Quantum Max Cut on a graph with 6 vertices and 10 edges, with weights

On 6 qubits, hᵢⱼ = (1 − SWAPᵢⱼ)/2 projects on a singlet. Bound the top eigenvalue λ of Σ w hᵢⱼ over the 10 edges:
w = 3 on 2–3, 2–5, 3–4, 4–5
w = 2 on 1–5, 3–5, 5–6
w = 1 on 1–2, 2–4, 4–6

Bounds are rounded outwards (lower ones down, upper ones up). Percentages come from the printed bounds, and the share of λ that the matching achieves is rounded down.

Any state's score bounds λ from below. A maximum cut, {1,2,4,6} | {3,5}, misses 1–2, 2–4, 3–5, 4–6, and scores 16/2 as a product state. Singlets on the matching 2–5, 3–4 leave 1/4 on the other edges, and score 6 + 15/4 = 9.75.

From above, a star of d edges has Σh ≤ (d+1)/2, so the positive parts of 2⟨h⟩ − 1 form a fractional matching. Its dual, yᵢ + yⱼ ≥ w with y = 2 on {3,5} and 1 on {2,4} (0 elsewhere), gives λ ≤ (21 + 6)/2 = 13.5.

Squares of Hermitian operators are nonnegative, and expand by h² = h and {hᵢⱼ, hᵢₖ} = (hᵢⱼ + hᵢₖ − hⱼₖ)/2. Images are under (1 6)(2 4).
  (8 − 5(h₂₃ + h₃₄) − 3h₃₅)² = 64 − 35(h₂₃ + h₃₄) − 24h₃₅ − 12.5h₂₄ − 7.5(h₂₅ + h₄₅), weight 26
  (5 − 2(h₁₅ + h₂₅ + h₄₅ + h₅₆))² = 25 − 10(h₁₅ + h₂₅ + h₄₅ + h₅₆) − 2(h₁₂ + h₁₄ + h₁₆ + h₂₄ + h₂₆ + h₄₆), weight 11
  (6 − 2(h₁₅ + h₅₆) − 3(h₂₅ + h₄₅))² = 36 − 12(h₁₅ + h₅₆) − 16.5(h₂₅ + h₄₅) − 3(h₁₂ + h₁₄ + h₂₆ + h₄₆) − 2h₁₆ − 4.5h₂₄, weight 24
  (3 − 2(h₁₂ + h₁₅ + h₂₅))² = 9 − 6(h₁₂ + h₁₅ + h₂₅), weight 35, 2 images
The weighted sum is ≥ 0, with constant 26×64 + 11×25 + 24×36 + 2×35×9 = 3433. Dropping non-edges, each coefficient of −h should reach 304w:
  1–2, 4–6: 11×2 + 24×3 + 35×6 = 304
  1–5, 5–6: 11×10 + 24×12 + 35×6 = 608
  2–3, 3–4: 26×35 = 910, short by 2 each
  2–4: 26×12.5 + 11×2 + 24×4.5 = 455
  2–5, 4–5: 26×7.5 + 11×10 + 24×16.5 + 35×6 = 911, short by 1 each
  3–5: 26×24 = 624
Since h ≤ 1, λ ≤ (3433 + 6)/304 = 11.3125.

Diagonalization certifies 10.88782 ≤ λ ≤ 10.88783. Measured from the lower end, the stars are 24% off and these squares 3.9%. At level k of a hierarchy, a semidefinite program finds the best sum of squares of degree-k polynomials in Paulis or swaps:
  Pauli level 1 (9 moments): λ ≤ 13.5439, 24% off
  swap level 1 (34 moments): λ ≤ 10.9373, 0.45% off
  Pauli level 2 (34 moments): λ ≤ 10.8960, 0.075% off
  swap level 2 (43 moments, 0.1 s): λ ≤ 10.88783, <0.001% off

Uncertified ⟨h⟩ at swap level 1 (in brackets, the top eigenstate), for one edge of each symmetry class: 0.26 (0.14) on 1–2, 0.49 (0.52) on 1–5, 0.74 (0.75) on 2–3, 0.02 (0.001) on 2–4, 0.65 (0.66) on 2–5, 0.06 (0.06) on 3–5. The relaxation puts 4.010 on the 10 pairs within {1…5}, where a total spin ≥ 1/2 allows (5 − 1)(5 + 3)/8 = 4. That constraint with its symmetry images gives 10.9362, closing 2% of the gap.

Total spin 3 scores 0. For each lower total spin S, the top eigenvalue, and its bound from swap level 1 with ⟨hS²⟩ = S(S+1)⟨h⟩ imposed:
  S = 2, irrep [5,1], dimension 6 − 1 = 5: x/2 ≈ 7.386, where x³ − 30x² + 268x − 636 = 0; bound 7.387
  S = 1, irrep [4,2], dimension 15 − 6 = 9: 10.888; bound 10.891
  S = 0, irrep [3,3], dimension 20 − 15 = 5: x/2 ≈ 10.581, where x² − 36x + 314 = 0; bound 10.582
Only S = 1 has a bound reaching λ.

By the printed squares alone, the matching achieves 9.75/11.3125 ≥ 86.1% of λ.